Delsarte–Yudin and Cohn–Woo three-point bounds for 17 axes on ℝP⁷ with the Riesz repulsion 1/r⁵

N = 17 undirected axes in ℝ⁸ act as classical particles. Two at an angle θ have the distance r = sin θ. The energy E sums 1/r⁵ over all 136 pairs, and E₀ is its minimum.

Bounds are rounded outwards (lower ones down, upper ones up). The percentages that pairs and triples leave or close come from the printed bounds.

With t = cos²θ, a pair has f(t) = 1/(1 − t)^(5/2). The zonal polynomials of ℝP⁷ are P₁ = (8t − 1)/7, P₂ = (40t² − 20t + 1)/21, P₃ = (896t³ − 840t² + 180t − 5)/231, P₄ = (3840t⁴ − 5376t³ + 2240t² − 280t + 5)/429, … By the addition theorem, each structure factor S_k = 1 + (2/17) Σ_pairs P_k(t) is a sum of squares. For h = Σ c_k P_k,
E = 144.5 c₀ − 8.5 h(1) + Σ_pairs (f − h) + 8.5 Σ_(k≥1) c_k S_k,
so E₀ ≥ 144.5 c₀ − 8.5 h(1) if h ≤ f and c₁, c₂, … ≥ 0.

Where should h touch f? The uniform moments are ⟨t^j⟩ = 1/8, 3/80, … If S₁ to S_m vanished, a particle's 16 partners would have Σ t^j = 17⟨t^j⟩ − 1 = 9/8, −29/80, … up to j = m. Rule m, the Gauss or Radau quadrature for these sums, puts w partners at each root t of a polynomial. As f's derivatives are nonnegative, its Hermite interpolant there is an h ≤ f. Each has c_k ≥ 0, and proves E₀ ≥ 8.5 Σ w f. The last column is the rule's own 1 + Σ w P_(m+1)(t), which no real configuration can make negative. All entries are calculated from the unrounded t and w.
m | polynomial | t (w) | f(t) | lower bound | S_(m+1)
1 | 128t − 9 | 0.070 (16) | 1.200 | 163.191 | 0.84
At m = 2, the rule has a root outside (0, 1). Rule 1 has S₃ = 1.3, S₄ = 0.80, S₅ = 1.1, S₆ = 0.95, S₇ = 1.0, and nothing negative up to k = 12, so by duality those degrees add nothing.

The tangent at t = 0.07 is, to 5 decimals,
h = 1.19893 + 3.22292(t − 0.07)
= 0.97332 + 3.22292t
= 1.37619 + 2.82006 P₁.
Here f − h = (t − 0.07)² f⁽²⁾(ξ)/2 ≥ 0, h(1) = 4.196 and E₀ ≥ 163.19.

Rule 1 needs equiangular axes with Σ_z (x·z)(z·y) = (17/8) x·y. Among the 15 triangles on a pair, positive minus negative products of cosines would number (1/8)/√t = 0.4714, so 7.7357 would be positive, which isn't an integer. About one particle, each of its partners would see others at azimuthal cosines 0.21 (×7.736), −0.361 (×7.264), so (from the unrounded values) their structure factors on S⁶ would start 0, 0, 1.09, 0.78, 1.18, 1.31.

For three distinct particles x, y, z let u = x·y, v = x·z, p = y·z − uv and q = (1 − u²)(1 − v²). The zonal polynomials of the azimuths about x become Q₀ = 1, Q₁ = p, Q₂ = (7p² − q)/6, Q₃ = (3p³ − pq)/2, Q₄ = (33p⁴ − 18p²q + q²)/16, Q₅ = (143p⁵ − 110p³q + 15pq²)/48, … Averaged over triples, for i, j of the parity of k, M_k[i, j] = 15⟨u^i v^j Q_k⟩ + ⟨u^(i+j) (1 − u²)^k⟩ is positive semidefinite, by the same addition theorem, and the Gram determinant requires q ≥ p². A semidefinite program adds this up to total degree D, and interval arithmetic verifies its bound (D = 20 lost precision and is left out).
D | moments | nearest shells t (w) with w > 0.06, uncertified | lower bound | seconds
8 | 14 | 0.07 (16) | no gain | 0.2
12 | 33 | 0.07 (16) | no gain | 0.2
16 | 63 | 0.07 (16) | no gain | 0.7

The best of 1000 numerical descents has, numerically, 10 kinds of site, with t from 0.007 to 0.114. Its verified energy gives 163.191 ≤ E₀ ≤ 163.748. Random positions average 277.1, so the correlation energy (the amount that the upper bound saves) is 113.4. Pairs alone leave 0.49% of the correlation energy. Triples close 0% of that at D = 8, 0% at D = 12 and 0% at D = 16, leaving 0.49%.